Seven quantum particles joined as a network of 9 bonds: bounds from springs

Seven distinguishable particles of mass 1, except that number 5 has mass 2, move in the one-dimensional continuum at zero total momentum. They are bonded along 15, 17, 24, 25, 34, 35, 45, 56, 67, and H = Σpᵢ²/2mᵢ + Σ_bonds v(r), with ħ = 1. Bound the ground-state energy E for v = √r and v = r⁶.

Bounds are rounded outwards (lower ones down, upper ones up), and the constants in their formulas in the safe direction; error margins can move even an exact value by one in its last digit. Percentages come from the printed numbers.

If the kinetic energy is at least Σap², with each p conjugate to its bond, then E is at least the sum of the lowest levels e(a) of ap² + v. The naive split divides each particle's 1/2m equally among its bonds. Any springs kr²/2 on the bonds give a split that wastes nothing: if their ground state has ⟨r²⟩ = (1/2)D on a bond, then a = kD²/2 and p = Σₗ⟨rₗ·r⟩pₗ/⟨r²⟩ (optimized Hall–Post). In the tables D, a and e are rounded down in turn, and sums count each bond of a row. For k = 1 the normal modes' z = ω² solve (z − 2)²(z − 4)²(2z² − 7z + 4) = 0, and are 0.719, 2, 2, 2.78, 4, 4, so Σω = ΣD ≈ 9.344.
bonds | naive a | D | a
15, 56 | 1/4 + 1/20 = 3/10 | 1.00360 | 0.50360
17, 67 | 1/4 + 1/4 = 1/2 | 1.20236 | 0.72283
24, 34 | 1/4 + 1/6 = 5/12 | 1.10355 | 0.60891
25, 35 | 1/4 + 1/20 = 3/10 | 0.94285 | 0.44448
45 | 1/6 + 1/20 = 13/60 | 0.83929 | 0.35220

For v = √r, scaling gives e(a) ≥ 1.05961 a^(1/5). The best springs obey k ∝ 1/D^(3/4), solved by iteration (0.06 s) and rounded.
bond | naive e | e at k = 1 | tuned k | D | a | e
15 (×2) | 0.8328 | 0.92376 | 0.84 | 1.11211 | 0.51945 | 0.92951
17 (×2) | 0.9224 | 0.99300 | 0.7 | 1.41500 | 0.70077 | 0.98687
24 (×2) | 0.8894 | 0.95952 | 0.79 | 1.20598 | 0.57448 | 0.94842
25 (×2) | 0.8328 | 0.90098 | 0.9 | 1.00678 | 0.45612 | 0.90565
45 | 0.7803 | 0.86001 | 1 | 0.87890 | 0.38623 | 0.87602
Summing over bonds gives E ≥ 7.7351 (naive), 8.41453 (k = 1) and 8.41692 (tuned k). Parabolas α + 0.885 kr²/2 that touch v lie above it, so envelope theory gives Σα + (1/2)Σω ≤ 5.9566 + 4.2230 × √0.885, and E ≤ 9.9294. A Gaussian with variances sD has ⟨H⟩ ≤ 1.0558/s + 7.6485 s^(1/4), so E ≤ 8.4899 at s = 0.622. Write it as exp(−ρ²/4s). Any function of this hyperradius ρ sees at most −0.70387∇² + 5.0459 √ρ in 6 dimensions, the operator that reproduces those terms, so E ≤ 8.4684.
Thus 8.41692 ≤ E ≤ 8.4684. Relative to the best upper bound, the three splits fall short by 8.7%, 0.64% and 0.61%, and the envelope misses by 17%. Tuning the springs closes 4% of the gap left at k = 1.

For v = r⁶, scaling gives e(a) ≥ 1.1448 a^(3/4). The best springs obey k ∝ D², solved by iteration (0.06 s) and rounded.
bond | naive e | e at k = 1 | tuned k | D | a | e
15 (×2) | 0.4640 | 0.6843 | 0.8 | 1.09930 | 0.48338 | 0.6636
17 (×2) | 0.6807 | 0.8974 | 1 | 1.22376 | 0.74879 | 0.9215
24 (×2) | 0.5937 | 0.7891 | 0.94 | 1.18787 | 0.66318 | 0.8413
25 (×2) | 0.4640 | 0.6231 | 0.75 | 1.06484 | 0.42520 | 0.6028
45 | 0.3635 | 0.5233 | 0.63 | 0.97187 | 0.29752 | 0.4611
Summing over bonds gives E ≥ 4.7683 (naive), 6.5111 (k = 1) and 6.5195 (tuned k). Parabolas α + 1.5 kr²/2 that touch v lie below it, so envelope theory gives Σα + (1/2)Σω ≥ −1.7633 + 4.3245 × √1.5, and E ≥ 3.5331. A Gaussian with variances sD has ⟨H⟩ ≤ 1.0812/s + 195.12 s³, so E ≤ 6.9539 at s = 0.207. Functions of its hyperradius see at most −0.72080∇² + 0.40651 ρ⁶ in 6 dimensions, so E ≤ 6.7599.
Thus 6.5195 ≤ E ≤ 6.7599. Relative to the best upper bound, the three splits fall short by 29%, 3.7% and 3.6%, and the envelope misses by 48%. Tuning the springs closes 3% of the gap left at k = 1.